Proving the ground-state spin of a ligand-centred triangle of ions of spin 1/2, 1 and 1, with an extra electron as the hopping varies

The cluster has seven orbitals and 10 electrons, with model parameters in eV:
- ion A: orbital d₁ at ε = −1; U = 6
- ions B and C: orbitals d₁ and d₂ at ε = −5; U = 6, J = 1
- ligand L: orbitals x and y at ε = 0; no interaction
Each atom has Σ εᵢnᵢ + U Σ nᵢ↑nᵢ↓, plus Kanamori's (U − 5J/2)nᵢnⱼ − 2J Sᵢ·Sⱼ + J(c†ᵢ↑c†ᵢ↓cⱼ↓cⱼ↑ + h.c.) for each pair of its orbitals. The hopping −t Σσ (c†ᵢσ cⱼσ + h.c.) has t = 1.2 for A(d₁)–L(x); t = −0.6 for B(d₁)–L(x) and C(d₁)–L(x); t = 1.04 for B(d₁)–L(y); t = −1.04 for C(d₁)–L(y).

Let H(λ) be this Hamiltonian with every hopping multiplied by λ. E(S) is the finite model's lowest energy with 10 electrons and total spin S. Which spin is lowest at each point of 1 ≤ λ ≤ 2.4?

Lower bounds are rounded down, intervals where the spin is proved are rounded inwards, and those that contain a crossing outwards. Percentages come from the printed intervals.

Values on a grid prove nothing in between, but each E is a minimum of functions linear in λ, and so is concave. It therefore lies above the chord through any two lower bounds, between their points, and below the straight line ⟨H(λ)⟩ of any one trial state, whose slope is that state's hopping energy per unit λ. The lower bounds below come from verified Cholesky factorizations (the numbers of multiplets are 196 for S = 0, 210 for S = 1 and 35 for S = 2; 0.5 s in all), and the lines from the lowest state at each point, rounded upwards.

λ | E(0) ≥ | line above E(0) | E(1) ≥ | line above E(1) | E(2) ≥ | line above E(2)
1 | −10.7449 | −9.2771 − 1.4677λ | −10.7488 | −9.3389 − 1.4097λ | −10.8006 | −9.3099 − 1.4906λ
1.189 | −11.0467 | −8.9969 − 1.7239λ | −11.0523 | −8.9659 − 1.7546λ | −11.1012 | −9.0976 − 1.685λ
1.4 | −11.4395 | −8.6442 − 1.9965λ | −11.4548 | −8.5696 − 2.0607λ | −11.4767 | −8.86 − 1.869λ
1.5 | −11.6454 | −8.4652 − 2.12λ | −11.6681 | −8.3614 − 2.2044λ | −11.6675 | −8.7495 − 1.9452λ
1.7 | −12.0931 | −8.0904 − 2.3544λ | −12.1371 | −7.9152 − 2.4834λ | −12.0703 | −8.5359 − 2.0789λ
2 | −12.8481 | −7.5036 − 2.6722λ | −12.9405 | −7.2164 − 2.8619λ | −12.7192 | −8.2386 − 2.2402λ
2.2 | −13.4568 | −3.8292 − 4.3761λ | −13.5348 | −6.767 − 3.0762λ | −13.1761 | −8.0576 − 2.3265λ
2.26 | −13.7210 | −3.7114 − 4.4289λ | −13.7212 | −6.6382 − 3.134λ | −13.3164 | −8.0061 − 2.3496λ
2.4 | −14.3491 | −3.4473 − 4.5423λ | −14.1688 | −6.3508 − 3.2574λ | −13.6489 | −7.8905 − 2.3993λ

The lines above E(1) from λ = 1.7 and 2 meet at λ ≈ 1.846235, at a height of −12.5001. The nearest rival chord, under E(0), is at −12.4611 there and clears both ends too, so S = 1 on that whole interval. Between λ = 1.4 and 1.5, the chord under E(1) minus the line −8.86 − 1.869λ above E(2) goes from 0.0218 to −0.0046, which gives S = 2 from 1.4 up to 1.482. Between λ = 1.7 and 1.5, the chord under E(2) minus the line −7.9152 − 2.4834λ above E(1) goes from 0.06668 to −0.0272, which gives S = 1 from 1.7 down to 1.558. Between λ = 2.4 and 2.26, the chord under E(1) minus the line −3.4473 − 4.5423λ above E(0) goes from 0.18002 to −0.008302, which gives S = 0 from 2.4 down to 2.267. The points were chosen one at a time, each near the middle of a stretch that was still open, skipping any where the two lowest E(S) nearly tie numerically at both ends. Using every interval's chords and the lines from its two ends, they decide this much:

point added | proved | share of the range left open
1 and 2.4 | S = 2 on (1, 1.05); S = 0 on (2.32, 2.4) | 91%
1.5 | S = 2 on (1, 1.14); S = 1 on (1.5, 1.52); S = 0 on (2.3, 2.4) | 81%
2 | S = 2 on (1, 1.14); S = 1 on (1.5, 1.61) and (1.8, 2.1); S = 0 on (2.28, 2.4) | 52%
1.4 | S = 2 on (1, 1.18) and (1.2, 1.49); S = 1 on (1.5, 1.61) and (1.8, 2.1); S = 0 on (2.28, 2.4) | 29%
1.7 | S = 2 on (1, 1.18) and (1.2, 1.49); S = 1 on (1.5, 2.1); S = 0 on (2.28, 2.4) | 15%
2.2 | S = 2 on (1, 1.1884) and (1.1904, 1.4957); S = 1 on (1.4984, 2.2561); S = 0 on (2.2649, 2.4) | 0.96%
2.26 | S = 2 on (1, 1.1884) and (1.1904, 1.4957); S = 1 on (1.4984, 2.26); S = 0 on (2.2604, 2.4) | 0.36%
1.189 | S = 2 on (1, 1.4957); S = 1 on (1.4984, 2.26); S = 0 on (2.2604, 2.4) | 0.22%

The quintet and the triplet cross somewhere in 1.4957 ≤ λ ≤ 1.4984. At λ = 1.5 their lines' slopes are −1.9452 and −2.2044, so raising λ favours the triplet. The triplet and the singlet cross somewhere in 2.2600 ≤ λ ≤ 2.2604. At λ = 2.26 their lines' slopes are −3.134 and −4.4289, so raising λ favours the singlet.